A bulk donor with Weyl spin–orbit coupling

In effective atomic units, H = ½p² + σ·p − 1/r, with Pauli matrices σ. Enclose E, the lowest level with total angular momentum J = 3/2, in the 3D continuum.

Bounds are rounded outwards (lower ones down, upper ones up), and each ε up to which W ≥ 0 is proved is rounded down. Gaps and percentages come from the printed numbers.

Without the attraction, H₀ has the lowest band ½p² − √(p_x² + p_y² + p_z²). Its minimum is at |p| = 1, where the energy is E₀ = −1²/2 = −0.5.

Absorbing the coupling into a matrix gauge field costs at most (1 + 1 + 1)/2, so the diamagnetic inequality gives E ≥ −0.5 − 1.5 = −2. Giving 0.165p² to the attraction puts its lowest level in this sector, n = 2, at −0.125/0.33. Then the band of H₀ − 0.165p² starts at −1²/1.34 = −50/67. Together, E ≥ −1.1251. From above, the trial function r e^(−λr) with nℓ = 2p has ⟨H⟩ = 0.5λ² − 0.5λ, and λ = 0.5 gives E ≤ −0.125.

To prove E ≥ ε, show that H − ε has no negative eigenvalue. For a share t of the kinetic energy, write H − ε = [t(p² + λ²)/2 − 1/r] + W. The bracket is diagonal in the Sturmians, which are Coulomb functions with the common exponent λ and ⟨1/r⟩ = 1, here times i^ℓ. Its entries are tλn − 1, with n = radial nodes + ℓ + 1, so only the first few are negative. If W ≥ 0, then W ≥ WP(PWP)⁻¹PW for any projector P (Aronszajn), and with P on a few Sturmians that leaves a finite matrix. For one function φ, with w = ⟨s, Wφ⟩ on each Sturmian s, the determinant changes sign, so that one negative eigenvalue is lifted, if ⟨φ, Wφ⟩ + Σw²/(tλn − 1) < 0. Sturmians left out of a table have w = 0.

Take t = 0.275, λ = 1.5 and ε = −1.003. Then the band of H₀ − 0.1375p² starts at −1²/1.45 = −20/29. That is at least ε + tλ²/2 = −0.693625, so W ≥ 0. For the single Sturmian φ with nℓ = 2p,
  Wφ = [2.175/r − 0.122 + σ·p]φ.
The table has each operator's element between s and φ at λ = 1. By scaling, w is their sum with the weights −0.122/1.5 ≈ −0.081333 and 1, plus 2.175 for s = φ.
s (nℓ) | overlap | σ·p | w | tλn − 1 | w²/(tλn − 1)
2p | 2 | 0 | 2.0123 | −0.175 | −23.139
3p | −1 | 0 | 0.081333 | 0.2375 | 0.027853
3d | 0 | −√5 | −2.2361 | 0.2375 | 21.053
The last column and ⟨φ, Wφ⟩ = 2.0123 add up to −0.046 < 0. That lifts the bracket's only negative entry, so E ≥ −1.003.

A mixture φ = Σ c·s does better, at t = 0.32, λ = 1.1 and ε = −0.954. Then the band of H₀ − 0.16p² starts at −1²/1.36 = −25/34. That covers ε + tλ²/2 = −0.7604. With ⟨X⟩ for ⟨s, Xφ⟩ at λ = 1.1,
  w = ⟨s, Wφ⟩ = 0.748·n·c + 0.349⟨1⟩ + ⟨σ·p⟩.
s (nℓ) | c | ⟨1⟩ | ⟨σ·p⟩ | w | tλn − 1 | w²/(tλn − 1)
2p | 20 | 32.727 | −31.305 | 10.037 | −0.296 | −340.34
3p | 4 | −5.8353 | −8.2158 | −1.2763 | 0.056 | 29.088
3d | 14 | 34.8416 | −45.4285 | −1.8528 | 0.056 | 61.301
4p | −1 | −9.3860 | 9.8995 | 3.6318 | 0.408 | 32.328
4d | 3 | −4.67857 | −10.9545 | −3.6113 | 0.408 | 31.964
5p | 0 | 1.9285 | 3.6742 | 4.3472 | 0.76 | 24.866
5d | 0 | −5.1023 | 3.2404 | 1.4597 | 0.76 | 2.8036
Here Σ cw = 155.2 and the last column sums to −158.0. Their total is negative, so E ≥ −0.954.

Now P takes all Sturmians with n ≤ N. The upper bound is Rayleigh–Ritz's in the same shells, with its own λ, and both are checked in interval arithmetic.
N | functions | λ | t | lower | upper | gap/binding | seconds, given λ
2 | 1 | 1.4 | 0.295 | −0.999 | −0.12 | 2.0 | 0.008
3 | 3 | 1.4 | 0.274 | −0.959 | −0.888 | 0.16 | 0.009
4 | 5 | 1.4 | 0.264 | −0.9400 | −0.915 | 0.058 | 0.01
6 | 9 | 1.4 | 0.26 | −0.93223 | −0.9305 | 0.0040 | 0.007
8 | 13 | 1.4 | 0.26 | −0.931662 | −0.931558 | 2.4e-4 | 0.008
11 | 19 | 1.4 | 0.26 | −0.93162652 | −0.93162529 | 2.8e-6 | 0.007
15 | 27 | 1.4 | 0.26 | −0.9316260832 | −0.9316260801 | 7.2e-9 | 0.008
The binding energy obeys 0.4316260801 ≤ E₀ − E ≤ 0.4316260832, and relative gaps use its lower end. The earlier lower bounds fall short of the best upper one by 248% (diamagnetic inequality), 45% (shared kinetic energy), 17% (one-function projection) and 5.2% (mixture).

Perturbation theory from −1/8 adds −2.5 (ℓ = 2) at second order. Its total, −2.63, is below the best lower bound by 393% of the binding energy.

At N = 8 and λ = 1.4, a small t leaves more Sturmians with tλn < 1, and a large t makes W ≥ 0 fail sooner:
t | 1/(tλ) | W ≥ 0 is proved up to ε = | lower
0.03 | 23.8 | −0.5449 | none found
0.07 | 10.2 | −0.6063 | none found
0.1 | 7.14 | −0.6536 | −0.9333
0.26 | 2.75 | −0.9305 | −0.931662
0.52 | 1.37 | −1.5513 | −1.552

The best Ritz function's moments (uncertified), with the first trial's in brackets, are ⟨1/r⟩ ≈ 0.554 (0.250), ⟨r⟩ ≈ 2.12 (5.00) and ⟨σ·p⟩ ≈ −1.31 (0). The weights of ℓ = 1 and 2 are 0.5386 and 0.4614.

Other levels, bounded the same way:
sector | level | lower | upper | level − E ≥ | ≤
J = 1/2 | 1 | −1.41368 | −1.41367 | −0.48206 | −0.48204
J = 5/2 | 1 | −0.78836 | −0.78834 | 0.14326 | 0.14329

The sector's lowest level of H + gσ·p is concave in g, and its slope is the mean ⟨σ·p⟩. So the chords between lower bounds at ±g and E ≤ −0.9316260801 enclose that mean.
g | lower at g | lower at −g | mean ≥ | ≤
0.3 | −1.3674452903 | −0.5819545709 | −1.46 | −1.16
0.03 | −0.9713238534 | −0.8927897238 | −1.324 | −1.294
0.003 | −0.9355570889 | −0.9277036916 | −1.3104 | −1.3074